From DQ towards DQG, one inequality at a time: disilene (H₂SiSiH₂), (4e, 4o)

The model geometry is C2h, with these bond lengths in Å: Si1–Si2 2.15; Si1–H1, Si1–H2, Si2–H3, Si2–H4 1.49. Angle: H1–Si1–Si2 120°. Dihedrals: H1–Si1–Si2–H3 31°, H2–Si1–Si2–H3 180°. H is the Coulomb Hamiltonian of 4 electrons in the 4 natural orbitals of a ¹Ag CASSCF/cc-pVDZ solution, with 14 inner orbitals (5 ag, 2 bg, 2 au, 5 bu) kept full. This finite model is defined by its integrals in double precision, and its lower bounds say nothing about the continuum.

Orbitals (C2h labels; main atomic weights):
1 (ag): σ(Si1–Si2); Si 3p 64%, Si 3s 30%
2 (bu): π(Si1–Si2); Si 3p 92%
3 (ag): π*(Si1–Si2); Si 3p 93%
4 (bu): σ*(Si1–Si2); Si 3s 49%, Si 3p 38%

The determinant Φ with occupations |2200⟩ lies at −580.1112 hartree. E is H's lowest singlet eigenvalue, in millihartree (mEh) from there, and −E will be called the correlation energy. Starting from the DQ lower bound, how much does each short violated inequality of type G buy?

Energy bounds are rounded outwards (lower ones down, upper ones up). The gaps and percentages that follow come from the printed numbers.

⟨H⟩ is linear in the one- and two-electron density matrices (the moments), so its minimum under conditions that every state obeys is a lower bound, here certified in interval arithmetic. The minimizing moments are called the optimum. With annihilators a, occupations n = a†a and their total N, ⟨B†B⟩ ≥ 0 for any linear combination B of monomials aa (D), a†a† (Q) or a†a (G). The moments are spin-invariant, and obey the sum rules ⟨X(N − 4)⟩ = ⟨XS_z⟩ = 0 for X = 1 or a†a.

Full CI (12 ¹Ag functions) gives a state Ψ with the leading weights |2200⟩ 0.929, |2020⟩ 0.054, |1111⟩ 0.011, |0202⟩ 0.0038, |2002⟩ 0.00073, |0022⟩ 0.00057 and occupations 1.980, 1.878, 0.121, 0.021. Ψ proves E ≤ −39.657 and is numerically exact, so a lower bound's gap to that is its own slack. DQ gives E ≥ −94.6, a gap of 139% of the correlation energy, and DQG gives E ≥ −40.825 (2.9%, in 0.02 s). Each step below finds a few monomials that expose a violation in the last optimum, imposes the condition on all their combinations (a small block of its matrix), and minimizes again. Progress is given as a share of the way from DQ to DQG. Moments are uncertified, and those of the DQ optimum include the occupations 1.886, 1.879, 0.121, 0.115.

Step 1. The optimum violates G on orbitals 1 [σ(Si1–Si2)], 2 [π(Si1–Si2)], 3 [π*(Si1–Si2)] and 4 [σ*(Si1–Si2)]. Take B₁ = a†₃↑a₂↑, B₂ = a†₂↓a₃↓ and B₃ = a†₁↑a₄↑.
rounded mean of | Ψ | DQ
B₁†B₁ = n₂↑(1−n₃↑) = n₂↑ − n₂↑n₃↑ | 0.937 | 0.939
B₂†B₂ = (1−n₂↓)n₃↓ = n₃↓ − n₂↓n₃↓ | 0.059 | 0.060
B₃†B₃ = (1−n₁↑)n₄↑ = n₄↑ − n₁↑n₄↑ | 0.009 | 0.057
B₁†B₂ = a†₂↑a₃↑a†₂↓a₃↓ = a†₂↑a†₂↓a₃↓a₃↑ | −0.226 | −0.242
B₁†B₃ = a†₂↑a₃↑a†₁↑a₄↑ = −a†₁↑a†₂↑a₄↑a₃↑ | 0.024 | 0.232
B₂†B₃ = a†₃↓a₂↓a†₁↑a₄↑ = −a†₁↑a†₃↓a₄↑a₂↓ | −0.007 | 0.001
For B = B₁ + 2B₂ − 2B₃, the last column gives ⟨B†B⟩ = 0.939 + 4×0.060 + 4×0.057 − 4×0.242 − 4×0.232 − 8×0.001 = −0.497, against 0.265 in Ψ. Then E ≥ −74.2, up by 20.4, and 38% of the way.

Step 2. The optimum violates G on orbitals 3 [π*(Si1–Si2)] and 4 [σ*(Si1–Si2)]. For B = a†₄↑a₃↓, B†B = n₃↓(1−n₄↑) = n₃↓ − n₃↓n₄↑ has the mean 0.055 in Ψ, but −0.017 in that optimum. Then E ≥ −73.2, up by 1.0, and 40% of the way.

Step 3. The optimum violates G on orbitals 1 [σ(Si1–Si2)], 2 [π(Si1–Si2)], 3 [π*(Si1–Si2)] and 4 [σ*(Si1–Si2)]. Take B₁ = a†₃↑a₂↑, B₂ = a†₁↑a₄↑ and B₃ = a†₁↓a₄↓.
rounded mean of | Ψ | after step 2
B₁†B₁ = n₂↑(1−n₃↑) = n₂↑ − n₂↑n₃↑ | 0.937 | 0.949
B₂†B₂ = (1−n₁↑)n₄↑ = n₄↑ − n₁↑n₄↑ | 0.009 | 0.042
B₃†B₃ = (1−n₁↓)n₄↓ = n₄↓ − n₁↓n₄↓ | 0.009 | 0.042
B₁†B₂ = a†₂↑a₃↑a†₁↑a₄↑ = −a†₁↑a†₂↑a₄↑a₃↑ | 0.024 | 0.167
B₁†B₃ = a†₂↑a₃↑a†₁↓a₄↓ = −a†₁↓a†₂↑a₄↓a₃↑ | 0.060 | 0.216
B₂†B₃ = a†₄↑a₁↑a†₁↓a₄↓ = −a†₁↓a†₄↑a₄↓a₁↑ | 0.003 | 0.000
For B = B₁ − 2B₂ − 2B₃, the last column gives ⟨B†B⟩ = 0.949 + 4×0.042 + 4×0.042 − 4×0.167 − 4×0.216 + 8×0.000 = −0.247, against 0.697 in Ψ. Then E ≥ −65.3, up by 7.9, and 54% of the way.

Step 4. The optimum violates G on orbitals 3 [π*(Si1–Si2)] and 4 [σ*(Si1–Si2)]. Take B₁ = a†₄↑a₃↓ and B₂ = a†₃↑a₄↓.
rounded mean of | Ψ | after step 3
B₁†B₁ = n₃↓(1−n₄↑) = n₃↓ − n₃↓n₄↑ | 0.055 | 0.002
B₂†B₂ = (1−n₃↑)n₄↓ = n₄↓ − n₃↑n₄↓ | 0.005 | −0.001
B₁†B₂ = a†₃↓a₄↑a†₃↑a₄↓ = −a†₃↑a†₃↓a₄↓a₄↑ | −0.007 | −0.012
The last column's −0.001 for B₂ is already impossible, and the cross term makes it worse. For B = B₁ + B₂, ⟨B†B⟩ = 0.002 − 0.001 − 2×0.012 = −0.023, against 0.046 in Ψ. Then E ≥ −65.1, up by 0.2, and 55% of the way.

Step 5. The optimum violates G on orbitals 1 [σ(Si1–Si2)], 2 [π(Si1–Si2)], 3 [π*(Si1–Si2)] and 4 [σ*(Si1–Si2)]. Take B₁ = a†₄↓a₁↓, B₂ = a†₃↓a₂↓ and B₃ = a†₁↑a₄↑.
rounded mean of | Ψ | after step 4
B₁†B₁ = n₁↓(1−n₄↓) = n₁↓ − n₁↓n₄↓ | 0.988 | 0.961
B₂†B₂ = n₂↓(1−n₃↓) = n₂↓ − n₂↓n₃↓ | 0.937 | 0.955
B₃†B₃ = (1−n₁↑)n₄↑ = n₄↑ − n₁↑n₄↑ | 0.009 | 0.039
B₁†B₂ = a†₁↓a₄↓a†₃↓a₂↓ = −a†₁↓a†₃↓a₄↓a₂↓ | −0.018 | −0.007
B₁†B₃ = a†₁↓a₄↓a†₁↑a₄↑ = a†₁↑a†₁↓a₄↓a₄↑ | −0.065 | −0.186
B₂†B₃ = a†₂↓a₃↓a†₁↑a₄↑ = −a†₁↑a†₂↓a₄↑a₃↓ | 0.060 | 0.154
For B = B₁ − B₂ + 5B₃, the last column gives ⟨B†B⟩ = 0.961 + 0.955 + 25×0.039 + 2×0.007 − 10×0.186 − 10×0.154 = −0.495, against 0.936 in Ψ. Then E ≥ −60.3, up by 4.8, and 64% of the way.

Step 6. The optimum violates G on orbital 2 [π(Si1–Si2)]. For B = a†₂↑a₂↓, B†B = (1−n₂↑)n₂↓ = n₂↓ − n₂↑n₂↓ has the mean 0.006 in Ψ, but −0.005 in that optimum. Then E ≥ −59.9, up by 0.4, and 65% of the way.

Step 7. The optimum violates G on orbitals 1 [σ(Si1–Si2)], 2 [π(Si1–Si2)], 3 [π*(Si1–Si2)] and 4 [σ*(Si1–Si2)]. Take B₁ = a†₄↑a₂↓ and B₂ = a†₁↑a₃↓.
rounded mean of | Ψ | after step 6
B₁†B₁ = n₂↓(1−n₄↑) = n₂↓ − n₂↓n₄↑ | 0.933 | 0.944
B₂†B₂ = (1−n₁↑)n₃↓ = n₃↓ − n₁↑n₃↓ | 0.004 | 0.020
B₁†B₂ = a†₂↓a₄↑a†₁↑a₃↓ = a†₁↑a†₂↓a₄↑a₃↓ | −0.060 | −0.147
In the last column the cross term's size exceeds the Cauchy–Schwarz limit √(0.944×0.020) = 0.137. For B = B₁ + 6B₂, ⟨B†B⟩ = 0.944 + 36×0.020 − 12×0.147 = −0.100, against 0.357 in Ψ. Then E ≥ −59.9, with no visible gain.

Step 8. The optimum violates G on orbitals 1 [σ(Si1–Si2)], 2 [π(Si1–Si2)], 3 [π*(Si1–Si2)] and 4 [σ*(Si1–Si2)]. Take B₁ = a†₄↑a₂↓, B₂ = a†₁↑a₃↓ and B₃ = a†₃↑a₃↓.
rounded mean of | Ψ | after step 7
B₁†B₁ = n₂↓(1−n₄↑) = n₂↓ − n₂↓n₄↑ | 0.9332 | 0.9469
B₂†B₂ = (1−n₁↑)n₃↓ = n₃↓ − n₁↑n₃↓ | 0.0044 | 0.0228
B₃†B₃ = (1−n₃↑)n₃↓ = n₃↓ − n₃↑n₃↓ | 0.0055 | 0.0110
B₁†B₂ = a†₂↓a₄↑a†₁↑a₃↓ = a†₁↑a†₂↓a₄↑a₃↓ | −0.0597 | −0.1470
B₁†B₃ = a†₂↓a₄↑a†₃↑a₃↓ = −a†₂↓a†₃↑a₄↑a₃↓ | −0.0001 | 0.0000
B₂†B₃ = −n₃↓a†₃↑a₁↑ | 0.0000 | −0.0100
For B = B₁ + 5B₂ + 3B₃, the last column gives ⟨B†B⟩ = 0.9469 + 25×0.0228 + 9×0.0110 − 10×0.1470 + 6×0.0000 − 30×0.0100 = −0.1541, against 0.4951 in Ψ. Then E ≥ −59.1, up by 0.8, and 66% of the way.

Step 9. The optimum violates G on orbitals 1 [σ(Si1–Si2)], 2 [π(Si1–Si2)], 3 [π*(Si1–Si2)] and 4 [σ*(Si1–Si2)]. Take B₁ = a†₃↓a₂↓, B₂ = a†₂↑a₃↑ and B₃ = a†₁↑a₄↑.
rounded mean of | Ψ | after step 8
B₁†B₁ = n₂↓(1−n₃↓) = n₂↓ − n₂↓n₃↓ | 0.937 | 0.951
B₂†B₂ = (1−n₂↑)n₃↑ = n₃↑ − n₂↑n₃↑ | 0.059 | 0.048
B₃†B₃ = (1−n₁↑)n₄↑ = n₄↑ − n₁↑n₄↑ | 0.009 | 0.036
B₁†B₂ = a†₂↓a₃↓a†₂↑a₃↑ = a†₂↑a†₂↓a₃↓a₃↑ | −0.226 | −0.172
B₁†B₃ = a†₂↓a₃↓a†₁↑a₄↑ = −a†₁↑a†₂↓a₄↑a₃↓ | 0.060 | 0.143
B₂†B₃ = a†₃↑a₂↑a†₁↑a₄↑ = −a†₁↑a†₃↑a₄↑a₂↑ | −0.018 | −0.003
For B = B₁ + 3B₂ − 3B₃, the last column gives ⟨B†B⟩ = 0.951 + 9×0.048 + 9×0.036 − 6×0.172 − 6×0.143 + 18×0.003 = −0.129, against 0.157 in Ψ. Then E ≥ −58.8, up by 0.3, and 67% of the way.

Step 10. The optimum violates G on orbital 4 [σ*(Si1–Si2)]. For B = a†₄↑a₄↓, B†B = (1−n₄↑)n₄↓ = n₄↓ − n₄↑n₄↓ has the mean 0.006 in Ψ, but −0.004 in that optimum. Then E ≥ −58.7, up by 0.1, and 67% of the way.

Some later steps, taken in the same way:
step | type | the block's lowest eigenvalue | E ≥ | of the way | gap over −E
15 | G | −0.0020 | −58.3 | 68% | 47%
20 | G | −0.0015 | −57.9 | 68% | 46%
22 | G | −0.000083 | −57.9 | 68% | 46%

At step 10, withdrawing the block of step 1, 2, 3, 4, 5, 6, 7, 8, 9 or 10 would cost 9.5, under 0.1, 0.8, 0.4, 6.0, under 0.1, under 0.1, 1.0, 0.3 or 0.1 mEh. After step 22 the search finds nothing more to add. After step 22, the whole matrix still has an eigenvalue of −0.098 in G.